A particle in a polyiamond of 42 triangles

·· ▼A ▲B ▼C ▲D ▼E ▲F ·· ▲G ··
·· ▲H ▼I ▲J ▼K ▲L ▼M ▲N ▼O ··
▲P ▼Q ▲R ▼S ▲T ▼U ▲V ▼W ▲X ▼Y
▼Z ▲a ▼b ▲c ▼d ▲e ▼f ▲g ▼h ··
▲i ▼j ▲k ▼l ▲m ▼n ▲o ▼p ·· ··

These equilateral triangles of side 1 are joined along their common edges. Bound the lowest eigenvalue λ₁ of the continuum −∇² with hard walls. Where is the particle?

Bounds are rounded outwards (lower ones down, upper ones up), and the tabulated levels μ are rounded down. Gaps come from the printed bounds.

The area is 21√3/2, so Faber–Krahn gives λ₁ ≥ 0.9990. Along the three lattice directions, chord lengths ℓ are at most (5, 5, 5) in S, T, U, V, d, e and f; (5, 5, 4) in J, K, L, R, W, b, c and n; (5, 4, 4) in I, M, N, Q, l and m. Each chord costs at least π²/ℓ², |∇ψ|² is 2/3 of the three squared derivatives' sum, and no triangle, listed or not, has a smaller Σ1/ℓ² than the first, so λ₁ ≥ (2π²/3)(1/25 + 1/25 + 1/25) ≥ 0.7895.

Crouzeix–Raviart functions are linear on each triangle and match only at edge midpoints. Their lowest level μ obeys μu = 16u − 4s, where s sums u over the other edges of an edge's two triangles. By Collatz–Wielandt, the largest s/u for any positive u on the 53 inner edges bounds μ from below:

edge | u | s | s/u ≤
AB | 15 | 20 + 33 = 53 | 3.534
BC | 20 | 15 + 33 + 26 = 74 | 3.700
BI | 33 | 15 + 20 + 32 + 56 = 123 | 3.728
CD | 26 | 20 + 25 + 50 = 95 | 3.654
DE | 25 | 26 + 50 + 16 = 92 | 3.680
DK | 50 | 26 + 25 + 67 + 69 = 187 | 3.740
EF | 16 | 25 + 33 = 58 | 3.625
FM | 33 | 16 + 61 + 45 = 122 | 3.697
GO | 8 | 27 | 3.375
HI | 32 | 33 + 30 + 56 = 119 | 3.719
HQ | 30 | 32 + 26 + 52 = 110 | 3.667
IJ | 56 | 33 + 32 + 67 + 76 = 208 | 3.715
JK | 67 | 50 + 56 + 76 + 69 = 251 | 3.747
JS | 76 | 56 + 67 + 75 + 87 = 285 | 3.750
KL | 69 | 50 + 67 + 61 + 80 = 258 | 3.740
LM | 61 | 33 + 69 + 80 + 45 = 227 | 3.722
LU | 80 | 69 + 61 + 89 + 80 = 299 | 3.738
MN | 45 | 33 + 61 + 27 + 47 = 168 | 3.734
NO | 27 | 8 + 45 + 47 = 100 | 3.704
NW | 47 | 45 + 27 + 63 + 40 = 175 | 3.724
PQ | 26 | 30 + 14 + 52 = 96 | 3.693
PZ | 14 | 26 + 24 = 50 | 3.572
QR | 52 | 30 + 26 + 75 + 64 = 195 | 3.750
RS | 75 | 76 + 52 + 64 + 87 = 279 | 3.720
Rb | 64 | 52 + 75 + 48 + 63 = 238 | 3.719
ST | 87 | 76 + 75 + 89 + 86 = 326 | 3.748
TU | 89 | 80 + 87 + 86 + 80 = 333 | 3.742
Td | 86 | 87 + 89 + 73 + 73 = 322 | 3.745
UV | 80 | 80 + 89 + 63 + 68 = 300 | 3.750
VW | 63 | 47 + 80 + 68 + 40 = 235 | 3.731
Vf | 68 | 80 + 63 + 64 + 48 = 255 | 3.750
WX | 40 | 47 + 63 + 17 + 22 = 149 | 3.725
XY | 17 | 40 + 22 = 62 | 3.648
Xh | 22 | 40 + 17 + 25 = 82 | 3.728
Za | 24 | 14 + 48 + 28 = 90 | 3.750
ab | 48 | 64 + 24 + 28 + 63 = 179 | 3.730
aj | 28 | 24 + 48 + 13 + 18 = 103 | 3.679
bc | 63 | 64 + 48 + 73 + 51 = 236 | 3.747
cd | 73 | 86 + 63 + 51 + 73 = 273 | 3.740
cl | 51 | 63 + 73 + 26 + 28 = 190 | 3.726
de | 73 | 86 + 73 + 64 + 51 = 274 | 3.754
ef | 64 | 68 + 73 + 51 + 48 = 240 | 3.750
en | 51 | 73 + 64 + 28 + 25 = 190 | 3.726
fg | 48 | 68 + 64 + 25 + 23 = 180 | 3.750
gh | 25 | 22 + 48 + 23 = 93 | 3.720
gp | 23 | 48 + 25 + 13 = 86 | 3.740
ij | 13 | 28 + 18 = 46 | 3.539
jk | 18 | 28 + 13 + 26 = 67 | 3.723
kl | 26 | 51 + 18 + 28 = 97 | 3.731
lm | 28 | 51 + 26 + 28 = 105 | 3.750
mn | 28 | 51 + 28 + 25 = 104 | 3.715
no | 25 | 51 + 28 + 13 = 92 | 3.680
op | 13 | 23 + 25 = 48 | 3.693

So μ ≥ 16 − 4×274/73 = 72/73, from de. Liu's bound 1/λ₁ ≤ 1/μ + (0.1893h)² allows for what such functions miss on triangles of side h. With h = 1 it gives λ₁ ≥ 0.9526. From above, take a continuous piecewise linear ψ with these values on the lattice with h = 1/2, where dots lie on the wall:

     ·   ·   ·   ·   ·   ·   ·       ·
       ·   2   4   5   5   3   ·   ·   ·
         ·   6   9  10   9   6   ·   0   ·
       ·   6  11  14  14  12   7   3   ·
     ·   6  12  16  18  16  13   7   ·   ·   ·
   ·   5  11  16  19  19  16  12   6   2   ·
 ·   3   9  14  17  19  18  14   9   4   ·
   ·   5  10  14  16  16  14  10   5   ·
     ·   5   9  11  12  11   9   5   ·
   ·   2   4   5   6   6   5   3   ·
 ·   ·   ·   ·   ·   ·   ·   ·   ·

With Σψ² = 7418 and Σψψ′ = 20673 over neighbouring pairs, λ₁ ≤ 32(22254 − 20673)/(22254 + 20673) ≤ 1.179. On finer meshes, the same two methods give:

h | edges | μ | lower | upper | gap/upper | time
1/2 | 232 | 1.103 | 1.092 | 1.170 | 6.7% | 20 ms
1/4 | 968 | 1.119 | 1.116 | 1.144 | 2.4% | 30 ms
1/8 | 3952 | 1.12583 | 1.1251 | 1.1347 | 0.85% | 90 ms
1/16 | 15968 | 1.1282 | 1.1280 | 1.1317 | 0.33% | 1.3 s (also bounding λ₂ to λ₅)

Given λ₂ ≥ 2.76 from the last mesh, Lehmann–Goerisch with 2577 quartic functions narrows this to 1.129809 ≤ λ₁ ≤ 1.129822.

From the largest down, the probabilities in the best trial state, and in brackets those of the Crouzeix–Raviart eigenvector at h = 1 (both uncertified), are T 9.4% (9.0%), U 8.1% (8.2%), S 7.7% (7.3%), d 7.6% (7.2%), V 5.6% (5.9%), L 5.5% (5.7%), J 5.2% (5.1%), e 5.1% (4.8%), R 5.0% (4.7%), c 5.0% (4.6%), K 4.5% (4.4%), f 4.5% (4.4%) and the other 30 together 26.8% (28.7%).